Raising a lower bound with cutting planes, one fixed square at a time: 6 electrons in 5 orbitals of Ni(CN)₃⁻ with its C6–N7 bond stretched to 2.40 Å

Ni(CN)₃⁻, trigonal planar at the metal, with its C6–N7 bond stretched from 1.17 to 2.40 Å. It lies in the yz plane. We keep 6 electrons in 5 localized ROHF/6-31G orbitals of the triplet, and freeze the other 62. Filled in the mean field: 1 = s(C6), 2 = σ(C6–N7). Half filled: 3 = dxy(Ni), 4 = dz²(Ni). Empty: 5 = σ*(C6–N7).

Let a_p and b_p remove an up and a down electron from orbital p, and E_pq = a_p†a_q + b_p†b_q. Then H = Σ h_pq E_pq + ½ Σ (pq|rs) (E_pq E_rs − δ_qr E_ps) is defined by these rounded integrals, with h_pq = h_qp and (pq|rs) = (qp|rs) = (rs|pq). Any others are set to zero. That can drop small repulsion integrals, apart from their mean field, which we add to h. With that and the rounding, this H is only a model of the active space. Energies are in millihartree.
h11 = −2468, h22 = −1704, h33 = −2534, h44 = −2513, h55 = −1746, h12 = 54, h14 = −110, h15 = 66, h24 = 148, h25 = −300, h45 = −39
(11|11) = 584, (11|22) = 316, (11|33) = 323, (11|44) = 335, (11|55) = 436, (22|22) = 471, (22|33) = 183, (22|44) = 193, (22|55) = 449, (33|33) = 1035, (33|44) = 915, (33|55) = 224, (44|44) = 974, (44|55) = 236, (55|55) = 509
(12|12) = 32, (14|14) = 13, (15|15) = 62, (24|24) = 11, (25|25) = 169, (34|34) = 44, (45|45) = 13
(11|12) = −29, (11|14) = −15, (11|15) = −41, (11|24) = −19, (11|25) = 146, (22|12) = 30, (22|14) = −11, (22|15) = 32, (22|24) = 24, (22|25) = −64, (22|45) = −32, (33|12) = −47, (33|14) = 72, (33|15) = −42, (33|24) = −68, (33|25) = 55, (33|45) = 73, (44|12) = −50, (44|14) = 81, (44|15) = −43, (44|24) = −75, (44|25) = 55, (44|45) = 78, (55|12) = 25, (55|14) = −17, (55|15) = 30, (55|24) = 10, (55|25) = 30, (55|45) = −27
(12|14) = −8, (12|15) = 43, (12|24) = 6, (12|45) = −9, (13|34) = 4, (14|15) = −7, (14|24) = −8, (14|25) = −7, (14|45) = 9, (15|24) = 5, (15|25) = 4, (15|45) = −9, (23|34) = −3, (24|25) = −26, (24|45) = −10, (25|45) = 14, (34|35) = 4

E₀ is the lowest energy of this finite-basis H for 6 electrons with total spin 1. ⟨H⟩ is linear in the moments γ_pq = ⟨E_pq⟩ and Γ(pq|rs) = ⟨E_pq E_rs⟩ − δ_qr γ_ps, the spin-free one- and two-electron reduced density matrices (RDMs). As H is real, we can take the state to be real, with γ_pq = γ_qp and Γ(pq|rs) = Γ(rs|pq) = Γ(qp|sr). Minimizing ⟨H⟩ over all values of the moments that meet a chosen set of necessary conditions is a semidefinite program, and gives a lower bound (the variational 2-RDM method, or bootstrap).

Our operators are the excitations E_pq, the triplet excitations M_pq = √6 b_p†a_q, the singlet pairs S_pq = b_q a_p + b_p a_q, the triplet pairs T_pq = √6 a_q a_p, the hole pairs S† and T†, and c_p = √2 a_p and c†. The square roots only clear fractions. Averaging a state over all directions of its spin leaves γ and Γ unchanged, so we always do so, for trial states too. Then γ and Γ determine the averages of our operators' products. Normal ordering gives
⟨S_pq†S_rs⟩ = Γ(pr|qs) + Γ(ps|qr)
⟨T_pq†T_rs⟩ = Γ(pr|qs) − Γ(ps|qr)
For holes, add 2δ_pq w_rs + 2δ_rs w_pq − δ_ps w_rq − δ_rq w_ps to each Γ(pq|rs), where w = δ − γ.

The N-representability conditions that we impose are:
- Sum rules, two for the number of electrons and one for the total spin: Σ γ_pp = 6, Σ_r Γ(pq|rr) = 5γ_pq and Σ Γ(pq|qp) = −10.
- Box bounds: 0 ≤ γ_pp ≤ 2, 0 ≤ Γ(pp|qq) ≤ 4, and any other γ is within ±1 and Γ within ±2.
- ⟨A†A⟩ ≥ 0 for each single operator A above.
- The square O†O has ⟨O†O⟩ ≥ 0 for every real combination O of the operators in a chosen basis, so that their moment matrix ⟨A†B⟩ is positive semidefinite. It has a block for each type of operator, and the constant 1 counts as type E. Complete blocks give the P (S, T), Q (S†, T†) and G (E, M) conditions.

This H is small enough to diagonalize, so we do that first. To make a trial state, we take the main kets of the exact lowest state, and optimize and round their amplitudes. This trial state, which we don't normalize, gives an upper bound. In its kets, pq creates the singlet pair a_p†b_q† + a_q†b_p†, pp creates a_p†b_p†, and a lone p creates a_p†.
ψ = 100|11 22 3 4⟩ − 31|11 55 3 4⟩ + 9|11 45 2 3⟩ − 7|11 44 3 5⟩ − 5|11 44 2 3⟩ − 4|22 55 3 4⟩ − 3|11 35 2 4⟩ − 3|11 55 2 3⟩ − 2|14 22 3 5⟩ − |15 44 2 3⟩
Its energy is U ≈ −8280.576, and its correlation energy, counted from its first ket, is 60. The orbitals hold 2.00, 1.80, 1.00, 1.01 and 0.20 electrons, each rounded separately. By the gap we mean U minus the lower bound, and by a gain or loss a rise or fall of the lower bound. We also solve with complete blocks beforehand, and use that bound and E₀ to judge our progress and decide when to stop.

We start with these operators in the basis:
Complete blocks: E, M
The bound is then −8297.66.

Instead of enlarging the basis, we now add cutting planes: single conditions ⟨O†O⟩ ≥ 0, in which O has up to 4 terms with fixed coefficients. The most violated cut on a few operators is the lowest eigenvector of their moment matrix at the minimizer. We also try 1 − θ times that matrix plus θ times the trial state's, which favours an O that nearly annihilates ψ. The eigenvectors are scaled and rounded to integers.

If the square averages to −v at the minimizer and to s in ψ, then moving the minimizer a fraction v/(v + s) of the way to ψ satisfies the cut. So its gain has the ceiling gap × v/(v + s). At each step we search all the operators, in the basis or not, for small sets that give a violated cut, and shortlist up to ten by cheap estimates that use ψ. We make their cuts for θ = 0, 0.5, 0.8 and 0.95, and discard any that the minimizer satisfies. We try the rest by solving again, and keep the best. Those that we show or work through are picked afterwards: the winner, and a random sample that favours cuts from the same set. Choices are made before rounding, and ties or very near ties are broken arbitrarily. Gains, losses and computed bounds follow from the rounded gaps, so a very small gain or loss shows as zero. Moments, matrix entries, weights and other diagnostics are each rounded from unrounded values, so they can disagree in the last digits, or show as zero when small. Numbers are computed in floating point unless they are called proved. Proved bounds are rounded outwards, and the windows between them come from the printed numbers, as do percentages. By the minimizer we mean the optimal moments, taken near their analytic centre if they aren't unique.

The dual solution is a certificate: it writes ⟨H⟩ as the bound plus nonnegative terms, such as weighted squares. A term's slack is its value in ψ, so the slacks add up to the gap and show where the bound, or ψ, falls short. In a tight certificate, an operator's square can therefore have a large weight only if the operator nearly annihilates ψ. A certificate's split into squares isn't unique, so squares that we quote in different places can come from different splits.

Step 1. The gap is 17.08. We try 18 cuts, and show 8.
Slack in each block or other part of the certificate, leaving out any that rounds to zero: single operators 0.1, E 10.1, M 6.9.
Terms with most slack, taking at most one from each block: the square of E25 + 0.96 E11 − 0.66 E15 − 1.45 + … with weight 98 has 4.9; the square of M12 + 0.84 M15 − 0.61 M45 − 0.52 M14 + … with weight 13 has 4.0.
The minimizer has γ55 = 0.27 (0.20 in ψ) and Γ(11|25) = 0.02 (0.14 in ψ; coefficient 292 in ⟨H⟩, counting every term with this moment). For A = T15†, B = T12† and C = T25†,
⟨A†A⟩ = 6 − 3γ11 − 3γ55 + Γ(11|55) − Γ(15|51) = 0
⟨A†B⟩ = −3γ25 + Γ(11|25) − Γ(12|51) = −0.027, ⟨B†B⟩ = 6 − 3γ11 − 3γ22 + Γ(11|22) − Γ(12|21) = 0.045
⟨A†C⟩ = −3γ12 + Γ(12|55) − Γ(15|52) = −0.075, ⟨B†C⟩ = 3γ15 + Γ(12|25) − Γ(15|22) = 0.02, ⟨C†C⟩ = 6 − 3γ22 − 3γ55 + Γ(22|55) − Γ(25|52) = 0.21
In ψ, these entries are 0.001; 0, 0.00; −0.005, 0.00, 0.05.
θ | O | ⟨O†O⟩ | in ψ | ceiling | gain
0 | 3A + B + C | −0.32 | 0.029 | 15.7 | 0.41
0.8 | 4A + B + C | −0.52 | 0.026 | 16.3 | 0.61
0.95 | 6A + 2B + C | −1.1 | 0.03 | 16.6 | 0.79
0.95 | 2 S15† − S11† | −0.074 | 0.0028 | 16.5 | 0.93
0 | 2 S11† + 2 S22† + 2 S44† + S55† | −5.8 | 0.43 | 15.9 | 1.18
0.95 | 22 S11† + S55† | −6.9 | 0.06 | 16.9 | 0.08
0.95 | 5 S44† + 3 S22† + S55† | −9.4 | 0.31 | 16.5 | 0.22
0.8 | 4 T15† + T25† | −0.39 | 0.023 | 16.1 | 0.49
We keep the square of 2 S11† + 2 S22† + 2 S44† + S55†. To see why S22† and S55† go together, note that S22†|11 55 3 4⟩ = S55†|11 22 3 4⟩. These kets have amplitudes −31 and 100 in ψ, so they cancel in S22† + 0.31 S55†. Its square averages to 0.018 in ψ, against 0.36 for S22† alone.

Step 2. The gap is 15.90. We try 16 cuts, and show 5.
The minimizer has γ44 = 1.05 (1.01 in ψ) and Γ(24|54) = −0.06 (0.00 in ψ; coefficient −20 in ⟨H⟩). For A = S44†, B = S24† and C = S25†,
⟨A†A⟩ = 4 − 4γ44 + 2Γ(44|44) = 0
⟨A†B⟩ = −2γ24 + 2Γ(24|44) = 0.14, ⟨B†B⟩ = 2 − γ22 − γ44 + Γ(22|44) + Γ(24|42) = 0.16
⟨A†C⟩ = 2Γ(24|54) = −0.116, ⟨B†C⟩ = −γ45 + Γ(22|45) + Γ(24|52) = 0.06, ⟨C†C⟩ = 2 − γ22 − γ55 + Γ(22|55) + Γ(25|52) = 0.08
In ψ, these entries are 0.0032; 0.0165, 0.093; 0.0037, 0.0264, 0.019.
θ | O | ⟨O†O⟩ | in ψ | ceiling | gain
0 | 2A − B + C | −0.90 | 0.021 | 15.5 | 1.00
0.95 | 3A − B + C | −1.4 | 0.01 | 15.8 | 1.07
0.5 | 3 S33 + 3 S55 + S22 | −3.9 | 0.11 | 15.5 | 0.08
0.8 | 2 S15† − S11† | −0.091 | 0.0028 | 15.4 | 1.23
0.5 | 3 S44† − 2 S24† + 2 S25† − S22† | −4.4 | 0.29 | 14.9 | 1.47
We keep the square of 3 S44† − 2 S24† + 2 S25† − S22†. Note that S25†|11 45 2 3⟩ = −0.5 S22†|11 55 3 4⟩ and S25†|11 35 2 4⟩ = 0.5 S22†|11 55 3 4⟩. In ψ, |11 45 2 3⟩, |11 35 2 4⟩ and |11 55 3 4⟩ have amplitudes 9, −3 and −31, so they cancel in S25† − 0.19 S22†. Its square averages to 0.0049 in ψ, against 0.019 for S25† alone.

Step 3. The gap is 14.43. We try 12 cuts, and show 8.
The minimizer has γ55 = 0.27 (0.20 in ψ). For A = T15† and B = T25†,
⟨A†A⟩ = 6 − 3γ11 − 3γ55 + Γ(11|55) − Γ(15|51) = 0
⟨A†B⟩ = −3γ12 + Γ(12|55) − Γ(15|52) = −0.064, ⟨B†B⟩ = 6 − 3γ22 − 3γ55 + Γ(22|55) − Γ(25|52) = 0.21
In ψ, these entries are 0.00106; −0.0053, 0.0486.
θ | O | ⟨O†O⟩ | in ψ | ceiling | gain
0 | 3A + B | −0.17 | 0.026 | 12.5 | 0.24
0.5 | 4A + B | −0.30 | 0.023 | 13.4 | 0.38
0.95 | 6A + B | −0.56 | 0.023 | 13.9 | 0.54
0.95 | 4 S33 + 3 S55 + S22 | −6.7 | 0.11 | 14.2 | 0.11
0.8 | 2 S15† − S11† | −0.083 | 0.0028 | 14.0 | 1.04
0.8 | 2 S11† + S25† | −0.18 | 0.076 | 10.1 | 0.36
0.95 | S12† − S33† − S44† | −0.64 | 0.003 | 14.4 | 0.35
0 | S12† − S44† | −0.33 | 0.003 | 14.3 | 0.84
We keep the square of 2 S15† − S11†. Since S11† puts an electron into the nearly full s(C6), it nearly annihilates ψ, and its square averages to only 0.0057 there.

Step 4. The gap is 13.39. We try 14 cuts, and show 5.
The minimizer has Γ(35|35) = −0.13 (0.00 in ψ; coefficient 0 in ⟨H⟩). For A = S33, B = S55 and C = S22,
⟨A†A⟩ = 2Γ(33|33) = 0.04
⟨A†B⟩ = 2Γ(35|35) = −0.255, ⟨B†B⟩ = 2Γ(55|55) = 0.41
⟨A†C⟩ = 2Γ(23|23) = −0.16, ⟨B†C⟩ = 2Γ(25|25) = −1.10, ⟨C†C⟩ = 2Γ(22|22) = 3.21
In ψ, these entries are 0; 0, 0.349; 0, −1.097, 3.55.
θ | O | ⟨O†O⟩ | in ψ | ceiling | gain
0 | 3A + 3B + C | −4.9 | 0.11 | 13.1 | 0.10
0.95 | 4A + 3B + C | −6.5 | 0.11 | 13.2 | 0.10
0.8 | 7 S11† + 5 S22† + 2 S55† | −10 | 0.6 | 12.6 | 2.15
0.95 | S12† − S33† − S44† | −0.60 | 0.003 | 13.3 | 0.30
0.95 | S12† − S44† | −0.33 | 0.003 | 13.3 | 0.87
We keep the square of 7 S11† + 5 S22† + 2 S55†.

Step 5. The gap is 11.24. We try 11 cuts, and show 7.
Slack by part: single operators 0.3, E 6.3, M 3.9, cuts 0.7.
Terms with most slack: the square of E25 + 0.7 E11 + 0.47 E55 − 1.92 + … with weight 139 has 2.6; the square of M15 − 0.5 M14 − 0.3 M12 − 0.29 M45 + … with weight 24 has 1.8.
The minimizer has Γ(35|35) = −0.08 (0.00 in ψ; coefficient 0 in ⟨H⟩) and Γ(23|53) = −0.033 (0.000 in ψ; coefficient 0 in ⟨H⟩). For A = S25, B = S33 and C = S55,
⟨A†A⟩ = Γ(22|55) + Γ(25|52) = 0.03
⟨A†B⟩ = 2Γ(23|53) = −0.066, ⟨B†B⟩ = 2Γ(33|33) = 0.03
⟨A†C⟩ = 2Γ(25|55) = −0.13, ⟨B†C⟩ = 2Γ(35|35) = −0.17, ⟨C†C⟩ = 2Γ(55|55) = 0.39
In ψ, these entries are 0.0172; 0, 0; −0.066, 0, 0.35.
θ | O | ⟨O†O⟩ | in ψ | ceiling | gain
0 | 2A + 2B + C | −1.1 | 0.15 | 9.9 | 0.12
0.8 | 3A + 3B + C | −2.1 | 0.11 | 10.7 | 0.15
0.95 | 5B + 4A + C | −3.8 | 0.10 | 11.0 | 0.14
0 | 3 S11† + 2 S25† | −0.46 | 0.23 | 7.5 | 0.33
0.5 | S12† − S33† − S44† | −0.48 | 0.003 | 11.2 | 0.25
0 | S12† − S44† | −0.25 | 0.003 | 11.1 | 0.64
0.95 | 3 T15† − T14† | −0.12 | 0.014 | 10.1 | 0.22
We keep the square of S12† − S44†. Since S12† puts an electron into the nearly full s(C6), it nearly annihilates ψ, and its square averages to only 0.0001 there.

Step 6. The gap is 10.60. We try 14 cuts, and show 6.
The minimizer has Γ(23|53) = −0.04 (0.00 in ψ; coefficient 0 in ⟨H⟩) and γ33 = 1.009 (1.000 in ψ). For A = S33† and B = S25†,
⟨A†A⟩ = 4 − 4γ33 + 2Γ(33|33) = 0
⟨A†B⟩ = 2Γ(23|53) = −0.075, ⟨B†B⟩ = 2 − γ22 − γ55 + Γ(22|55) + Γ(25|52) = 0.06
In ψ, these entries are 0; 0, 0.019.
θ | O | ⟨O†O⟩ | in ψ | ceiling | gain
0 | 2A + B | −0.24 | 0.019 | 9.8 | 0.13
0.95 | 5A + B | −0.69 | 0.019 | 10.3 | 0.16
0.95 | 4 S33 + 3 S55 + S22 | −5.1 | 0.11 | 10.4 | 0.09
0 | 2 S25 + 2 S33 + S55 | −1.3 | 0.15 | 9.5 | 0.13
0.95 | 5 S25 + S55 | −0.30 | 0.12 | 7.6 | 0.10
0 | 3 S11† + 2 S25† | −0.43 | 0.23 | 6.9 | 0.30
We keep the square of 3 S11† + 2 S25†.

Step 7. The gap is 10.30. We try 15 cuts, and show 4.
The minimizer has Γ(13|53) = 0.019 (0.000 in ψ; coefficient 0 in ⟨H⟩) and γ55 = 0.26 (0.20 in ψ). For A = S15† and B = S33†,
⟨A†A⟩ = 2 − γ11 − γ55 + Γ(11|55) + Γ(15|51) = 0
⟨A†B⟩ = 2Γ(13|53) = 0.037, ⟨B†B⟩ = 4 − 4γ33 + 2Γ(33|33) = 0
In ψ, these entries are 0.0007; 0, 0.
θ | O | ⟨O†O⟩ | in ψ | ceiling | gain
0 | A − B | −0.074 | 0.0007 | 10.2 | 0.08
0.5 | 3 S33 + 3 S55 + S22 | −4.0 | 0.11 | 10.0 | 0.10
0.8 | 2 T15† + T12† − T14† | −0.093 | 0.0088 | 9.4 | 0.28
0.5 | T14† − T15† | −0.028 | 0.0053 | 8.7 | 0.15
We keep the square of 2 T15† + T12† − T14†.

Step 8. The gap is 10.02. We try 12 cuts, and show 6.
The minimizer has γ44 = 1.05 (1.01 in ψ) and Γ(34|34) = −0.027 (0.000 in ψ; coefficient 44 in ⟨H⟩). For A = S33† and B = S44†,
⟨A†A⟩ = 4 − 4γ33 + 2Γ(33|33) = 0
⟨A†B⟩ = 2Γ(34|34) = −0.055, ⟨B†B⟩ = 4 − 4γ44 + 2Γ(44|44) = 0
In ψ, these entries are 0; 0, 0.003.
θ | O | ⟨O†O⟩ | in ψ | ceiling | gain
0 | A + B | −0.11 | 0.003 | 9.8 | 0.47
0.95 | 2A + B | −0.22 | 0.003 | 9.9 | 0.49
0.5 | 3 S33 + 3 S55 + S22 | −4.3 | 0.11 | 9.8 | 0.11
0.5 | 2 S25 + 2 S33 + S55 | −1.3 | 0.15 | 9.0 | 0.14
0 | 3 S25 + S55 | −0.18 | 0.11 | 6.2 | 0.24
0.8 | 2 S33† + S25† | −0.25 | 0.019 | 9.3 | 0.13
We keep the square of 2 S33† + S44†.

Step 9. The gap is 9.53. We try 16 cuts, and show 5.
The minimizer has Γ(13|53) = 0.025 (0.000 in ψ; coefficient 0 in ⟨H⟩) and γ55 = 0.27 (0.20 in ψ). For A = S15† and B = S33†,
⟨A†A⟩ = 2 − γ11 − γ55 + Γ(11|55) + Γ(15|51) = 0
⟨A†B⟩ = 2Γ(13|53) = 0.049, ⟨B†B⟩ = 4 − 4γ33 + 2Γ(33|33) = 0
In ψ, these entries are 0.001; 0, 0.
θ | O | ⟨O†O⟩ | in ψ | ceiling | gain
0 | A − B | −0.10 | 0.001 | 9.4 | 0.12
0 | 3 S33 + 3 S55 + 2 S25 + S22 | −3.4 | 0.23 | 8.9 | 0.06
0 | 3 S25 + S55 | −0.14 | 0.11 | 5.3 | 0.15
0.95 | 13 S25† − 9 S22† − 2 S55† | −11 | 0.8 | 8.9 | 1.01
0.5 | 10 S34† − S35† | −1.6 | 1.2 | 5.4 | 0.43
We keep the square of 13 S25† − 9 S22† − 2 S55†.

Step 10. The gap is 8.52. We try 15 cuts, and show 7.
The minimizer has γ44 = 1.036 (1.006 in ψ) and γ45 = −0.13 (−0.03 in ψ; coefficient −78 in ⟨H⟩). For A = S34† and B = S35†,
⟨A†A⟩ = 2 − γ33 − γ44 + Γ(33|44) + Γ(34|43) = 0
⟨A†B⟩ = −γ45 + Γ(33|45) + Γ(34|53) = 0.107, ⟨B†B⟩ = 2 − γ33 − γ55 + Γ(33|55) + Γ(35|53) = 0.83
In ψ, these entries are 0.0043; 0.007, 0.91.
θ | O | ⟨O†O⟩ | in ψ | ceiling | gain
0 | 7A − B | −0.67 | 1.0 | 3.4 | 0.25
0.5 | 12A − B | −1.7 | 1.4 | 4.7 | 0.36
0.8 | 21A − B | −3.7 | 2.5 | 5.1 | 0.28
0 | 3 S33 + 3 S55 + S22 | −2.5 | 0.11 | 8.2 | 0.03
0.5 | S14† + S33† | −0.065 | 0.0028 | 8.2 | 0.07
0.5 | 2 S33† − S15† − S24† + S25† | −0.60 | 0.049 | 7.9 | 0.15
0.8 | S15† − S44† | −0.057 | 0.0060 | 7.7 | 0.13
We keep the square of 12 S34† − S35†.

Step 11. The gap is 8.16. We try 14 cuts, and show 6.
The minimizer has Γ(23|53) = −0.032 (0.000 in ψ; coefficient 0 in ⟨H⟩) and Γ(23|43) = 0.024 (0.000 in ψ; coefficient −6 in ⟨H⟩). For A = S33†, B = S15†, C = S24† and D = S25†,
⟨A†A⟩ = 4 − 4γ33 + 2Γ(33|33) = 0
⟨A†B⟩ = 2Γ(13|53) = 0.040, ⟨B†B⟩ = 2 − γ11 − γ55 + Γ(11|55) + Γ(15|51) = 0
⟨A†C⟩ = 2Γ(23|43) = 0.05, ⟨B†C⟩ = Γ(12|54) + Γ(14|52) = −0.02, ⟨C†C⟩ = 2 − γ22 − γ44 + Γ(22|44) + Γ(24|42) = 0.08
⟨A†D⟩ = 2Γ(23|53) = −0.063, ⟨B†D⟩ = −γ12 + Γ(12|55) + Γ(15|52) = −0.01, ⟨C†D⟩ = −γ45 + Γ(22|45) + Γ(24|52) = 0.04, ⟨D†D⟩ = 2 − γ22 − γ55 + Γ(22|55) + Γ(25|52) = 0.04
In ψ, these entries are 0; 0, 0.0007; 0, −0.005, 0.093; 0, 0.001, 0.0264, 0.02.
θ | O | ⟨O†O⟩ | in ψ | ceiling | gain
0 | 2A − B − C + D | −0.59 | 0.049 | 7.5 | 0.14
0.8 | 3A − 2B + 2D − C | −1.5 | 0.04 | 7.9 | 0.15
0.95 | 5A − 4B + 2D − C | −3.3 | 0.02 | 8.1 | 0.17
0.8 | 5 S33 + 4 S25 + 4 S55 + S22 | −5.6 | 0.22 | 7.9 | 0.03
0 | 2 S33† − S15† + S25† | −0.36 | 0.018 | 7.8 | 0.13
0 | S15† − S33† | −0.081 | 0.0007 | 8.1 | 0.10
We keep the square of 5 S33† − 4 S15† + 2 S25† − S24†. Note that S25†|11 44 3 5⟩ = S24†|11 55 3 4⟩. These kets have amplitudes −7 and −31 in ψ, so they cancel in S25† − 0.23 S24†. Its square averages to 0.012 in ψ, against 0.019 for S25† alone.

Steps 12 to 14, showing only what we keep:
step | gap | θ | O | ⟨O†O⟩ | in ψ | ceiling | gain
12 | 7.99 | 0.8 | 8 S25 + 5 S55 + S22 | −1.3 | 0.53 | 5.7 | 0.16
13 | 7.83 | 0 | S14† + S44† | −0.038 | 0.0060 | 6.8 | 0.20
14 | 7.63 | 0.8 | 16 T15† + 4 T25† − T24† | −1.7 | 0.07 | 7.3 | 0.13

With 14 cuts, the bound is −8288.08 and the gap is 7.50. We stop here to keep the program small. These are the cuts' weights in the final certificate, and what each is now worth:
step | gain when added | weight now | loss if removed now
1 | 1.18 | 0.82 | 1.92
2 | 1.47 | 0.65 | 1.20
3 | 1.04 | 20 | 0.48
4 | 2.15 | 0.37 | 1.85
5 | 0.64 | 4.7 | 0.87
6 | 0.30 | 1.5 | 0.32
7 | 0.28 | 4.3 | 0.16
8 | 0.49 | 4.1 | 0.68
9 | 1.01 | 0.17 | 0.70
10 | 0.36 | 0.24 | 0.35
11 | 0.17 | 0.071 | 0.16
12 | 0.16 | 0.28 | 0.24
13 | 0.20 | 6.7 | 0.16
14 | 0.13 | 0.13 | 0.13
Putting the cuts' terms into the basis instead (20 more operators), so that the solver can choose the coefficients, leaves a gap of 4.55.

Completing every block, which gives all of P, Q and G, would leave a gap of 3.03. Adding the T1 and T2 conditions as well, ⟨O†O + OO†⟩ ≥ 0 for every cubic O, would leave 0.401.

The sum-of-squares certificate for the conditions that we chose, rounded to rational numbers and verified in exact arithmetic, proves E₀ ≥ −8288.08.

With the trial state, we have proved −8288.08 ≤ E₀ ≤ −8280.57, a window of 7.51, or 13% of ψ's correlation energy. Our earlier diagonalization gave E₀ ≈ −8280.92, so the lower bound is off by 7.16 and the upper by 0.35.